Anticommutation bounds for Ising bonds with mixed axes in a field on a 12-site fragment of the body-centred cubic lattice

With Pauli matrices X, Y, Z on 12 sites, H is the sum of
3XᵢXⱼ on i–j = 2–6, 3–7, 6–10, 7–11
2ZᵢZⱼ on i–j = 1–4, 4–5, 4–8, 5–9, 8–9, 9–12
3YᵢYⱼ on i–j = 2–5, 3–8, 5–10, 8–11
−2Zᵢ on every site
Bound its lowest eigenvalue E₀.

Bounds, including those on the stars' eigenvalues, are rounded outwards (lower ones down, upper ones up). Percentages come from the printed bounds.

The 26 terms alone give E₀ ≥ −8×3 − 18×2 = −60. If strings P anticommute in pairs, (Σ cP)² = Σ c². Split H into such groups, and add up their minima:
  3X₂X₆ + 3Y₂Y₅ − 2Z₂ ≥ −√22
  3X₃X₇ + 3Y₃Y₈ − 2Z₃ ≥ −√22
  3X₆X₁₀ + 3Y₅Y₁₀ − 2Z₁₀ ≥ −√22
  3X₇X₁₁ + 3Y₈Y₁₁ − 2Z₁₁ ≥ −√22
  the 14 terms left, one by one, ≥ −28
So E₀ ≥ −4×√22 − 14×2 ≥ −46.762.

Halving some terms between two groups does better:
  1.5X₂X₆ + 1.5Y₂Y₅ − 2Z₂ ≥ −√8.5
  1.5X₂X₆ − 2Z₆ ≥ −2.5
  1.5X₃X₇ + 1.5Y₃Y₈ − 2Z₃ ≥ −√8.5
  1.5X₃X₇ − 2Z₇ ≥ −2.5
  3X₆X₁₀ + 1.5Y₅Y₁₀ − 2Z₁₀ ≥ −√15.25
  3X₇X₁₁ + 1.5Y₈Y₁₁ − 2Z₁₁ ≥ −√15.25
  2Z₄Z₅ + 1.5Y₂Y₅ ≥ −2.5
  2Z₄Z₈ + 1.5Y₈Y₁₁ ≥ −2.5
  2Z₅Z₉ + 1.5Y₅Y₁₀ ≥ −2.5
  2Z₈Z₉ + 1.5Y₃Y₈ ≥ −2.5
  the 8 terms left, one by one, ≥ −16
So E₀ ≥ −2×√8.5 − 6×2.5 − 2×√15.25 − 8×2 ≥ −44.642.

Or split H into stars, each with the field on a site and half of each of its bonds. Their lowest eigenvalues are at least −3 for {1,12}, −2.916 for {2,3,10,11}, −5 for {4,9}, −5.001 for {5,8} and −3.606 for {6,7}, so E₀ ≥ −44.878.

From above, take a stabilizer state with Z₁ = Z₂ = Z₃ = Z₅ = Z₆ = Z₇ = Z₈ = Z₁₀ = Z₁₁ = Z₁₂ = +1 and Z₁Z₄ = Z₅Z₉ = −1. Then Z₄Z₅ = Z₁Z₄·Z₁·Z₅ = −1, Z₄Z₈ = Z₁Z₄·Z₁·Z₈ = −1, Z₈Z₉ = Z₅Z₉·Z₅·Z₈ = −1, Z₉Z₁₂ = Z₅Z₉·Z₅·Z₁₂ = −1, Z₄ = Z₁Z₄·Z₁ = −1 (frustrated) and Z₉ = Z₅Z₉·Z₅ = −1 (frustrated). The other 8 terms average 0, as each anticommutes with one of these (X₂X₆ with Z₂, X₃X₇ with Z₃, X₆X₁₀ with Z₆, X₇X₁₁ with Z₇, Y₂Y₅ with Z₂, Y₃Y₈ with Z₃, Y₅Y₁₀ with Z₅, Y₈Y₁₁ with Z₈). So E₀ ≤ −16×2 + 2×2 = −28.

A Lanczos vector on 4096 states certifies E₀ ≤ −33.98510. Relative to that upper bound, the groups are 31% off, the stars 32% and the stabilizer state 18%. A moment bound minimizes ⟨H⟩ requiring only ⟨O†O⟩ ≥ 0, for O in the span of 1 and:
  the 36 single Paulis (33 moments after symmetry): E₀ ≥ −38.854, 14% off
  the 26 terms, knowing only which anticommute (Lovász): E₀ ≥ −43.856, 29% off
  the terms, with their true products (67 moments): E₀ ≥ −35.856, 5.5% off
  + all strings on a site or bond (161 moments, 0.1 s): E₀ ≥ −33.9852, <0.001% off
  + products of touching terms (248 moments, 0.2 s): E₀ ≥ −33.9852, <0.001% off
  + products of any two terms (1091 moments, 11 s): E₀ ≥ −33.9852, <0.001% off

Uncertified means of each type of term:
term | Lovász | last relaxation | a ground state
XX | −0.652 | −0.602 | −0.602
ZZ | −0.928 | −0.939 | −0.939
YY | −0.451 | −0.293 | −0.292
Z | 0.811 | 0.500 | 0.500